Grand potential of free fermions on the edge-decorated cubic lattice with two types of bond at T = 1

The infinite edge-decorated cubic lattice has sites A, B, C and D in each cell (r₁,r₂,r₃). With a bare letter meaning cell 0, the bonds of type 1 are the translates of A–C, A–C(0,0,−1), B–C and B–C(−1,0,0); those of type 2 are the translates of C–D and C–D(0,−1,0). Spinless fermions hop with the one-particle matrix h, whose elements are −2 on type 1 and −1 on type 2, with site energies −1 on A, B, D and 1 on C measured from the chemical potential. With Boltzmann's constant 1, bound W = −1/4 − T ln 2 − Ω, where Ω is the grand potential per site.

Bounds are rounded outwards (lower ones down, upper ones up), and the gaps between them come from the printed numbers.

Over h's eigenvalues ε, Ω = ⟨ε⟩/2 − T⟨ln 2cosh(ε/2T)⟩. So W is the mean of g(x) = ln cosh((1/2)√x) over the spectrum of x = h². As a sum of T ln(1 + x/ν²) over Matsubara frequencies ν, g has derivatives of alternating sign. The absolute entries of h map the site weights (2, 2, 3, 1) to (14, 14, 21, 7), at most 7 times as much, so x ≤ 49. The site energies anticommute with the hopping, so x ≥ 1.

Summing the squares in a row of hᵏ gives the diagonal of h²ᵏ.
At A and B, h²: 2×2² + 1² = 9; h⁴: 9² + 6×4² + 4×2² = 193; h⁶: 2×46² + 9² + 6×8² + 6×4² + 8×2² = 4825; h⁸: 193² + 6×112² + 4×50² + 2×32² + 14×16² + 14×8² + 12×4² + 4×2² = 129249.
At C, h²: 4×2² + 3×1² = 19; h⁴: 19² + 4×4² + 2×1² = 427; h⁶: 4×46² + 2×20² + 19² + 12×8² + 12×4² + 8×2² + 4×1² = 10621; h⁸: 427² + 4×152² + 2×38² + 4×32² + 4×16² + 8×8² + 2×1² = 283267.
At D, h²: 3×1² = 3; h⁴: 3² + 8×2² + 2×1² = 43; h⁶: 2×20² + 8×4² + 3² + 8×2² + 4×1² = 973; h⁸: 8×50² + 43² + 2×22² + 28×8² + 8×4² + 8×2² + 2×1² = 24771.

For k = 0, 1, …, the moments mₖ = ⟨xᵏ⟩ begin 1, 10, 214, 5311, 141634, 3976045, 116040091, 3489721042. The means of (49 − x)xᵏ begin 39, 276, 5175, 118605, 2964021, 78786114. Those of (x − 1)xᵏ begin 9, 204, 5097, 136323, 3834411, 112064046, and with both factors 237, 4899, 113430, 2845416.

A Gauss, Radau or Lobatto rule replaces the spectrum by a few weighted nodes with the same moments up to order K, fixing none, one or both ends of x's range as nodes. The others are the roots of a polynomial that is orthogonal under the weight which vanishes at those ends. The rule integrates a Hermite interpolant of g, whose remainder has one sign, so rules with a node at 1 give lower bounds and the others upper bounds.
K = 1: Lobatto gives (13/16) g(1) + (3/16) g(49) ≈ 0.098 + 0.526, so W ≥ 0.624.
   Gauss gives g(10), so W ≤ 0.930.
K = 2: Radau gives (38/65) g(1) + (27/65) g(68/3) ≈ 0.070 + 0.704, so W ≥ 0.774.
   Radau gives (507/545) g(92/13) + (38/545) g(49) ≈ 0.6554 + 0.1958, so W ≤ 0.852.
K = 3: Lobatto gives 0.5615 g(1) + 0.4253 g(1633/79) + 0.01321 g(49) ≈ 0.067 + 0.677 + 0.037, so W ≥ 0.781.
   Gauss, from the roots of 38x² − 1057x + 2438, gives 0.6719 g(2.538) + 0.3281 g(25.28) ≈ 0.194 + 0.600, so W ≤ 0.794.
K = 4: Radau, from the roots of 473x² − 20791x + 203387, gives 0.52821 g(1) + 0.2974904 g(14.69563) + 0.174299 g(29.2600) ≈ 0.063446 + 0.370376 + 0.351377, so W ≥ 0.7851.
   Radau, from the roots of 13961x² − 355255x + 661595, gives 0.634139 g(2.02317) + 0.360096 g(23.4231) + 0.005765 g(49) ≈ 0.14843 + 0.62462 + 0.01619, so W ≤ 0.7893.
K = 5: Lobatto, from the roots of 11863x² − 488354x + 4416988, gives 0.52271 g(1) + 0.264891 g(13.4186) + 0.211016 g(27.7476) + 0.0013804 g(49) ≈ 0.062785 + 0.308267 + 0.410594 + 0.003876, so W ≥ 0.78552.
   Gauss, from the roots of 32233x³ − 1592310x² + 19261587x − 23050993, gives 0.566537 g(1.34145) + 0.3050573 g(17.37340) + 0.1284053 g(30.68514) ≈ 0.090119 + 0.428998 + 0.267145, so W ≤ 0.78627.

Gaps are relative to the last row's midpoint, W ≈ 0.786, and K = 9 is skipped.
K | W ≥ | W ≤ | gap/W
6 | 0.78579 | 0.78606 | 0.034%
7 | 0.785819 | 0.785875 | 0.0071%
8 | 0.785839 | 0.785859 | 0.0025%
10 | 0.7858427 | 0.7858444 | 0.00022%
11 | 0.78584292 | 0.78584334 | 5.3×10⁻⁵%
These rules and 14 exact moments took 0.5 s. The high-temperature series begins 5/4 − 107/96 + 5311/2880 − 1203889/322560 ≈ −1.753, with growing terms from the second on. Over a range of T, K = 8 gives:
T | W ≥ | W ≤
4 | 0.296685 | 0.296686
2 | 0.524504 | 0.524505
1 | 0.785839 | 0.785859
1/2 | 0.99549 | 0.99600
1/4 | 1.1386 | 1.1403

The derivatives of ½√x tanh(√x/2T) and of √x alternate too. At K = 11, the first gives the energy −1.3881284 ≤ ⟨H − μN⟩ ≤ −1.3881241 per site, hence for the entropy s = (⟨H − μN⟩ − Ω)/T, 0.3408617 ≤ s ≤ 0.3408665. The second gives −1.56008 ≤ Ω ≤ −1.55986 at T = 0.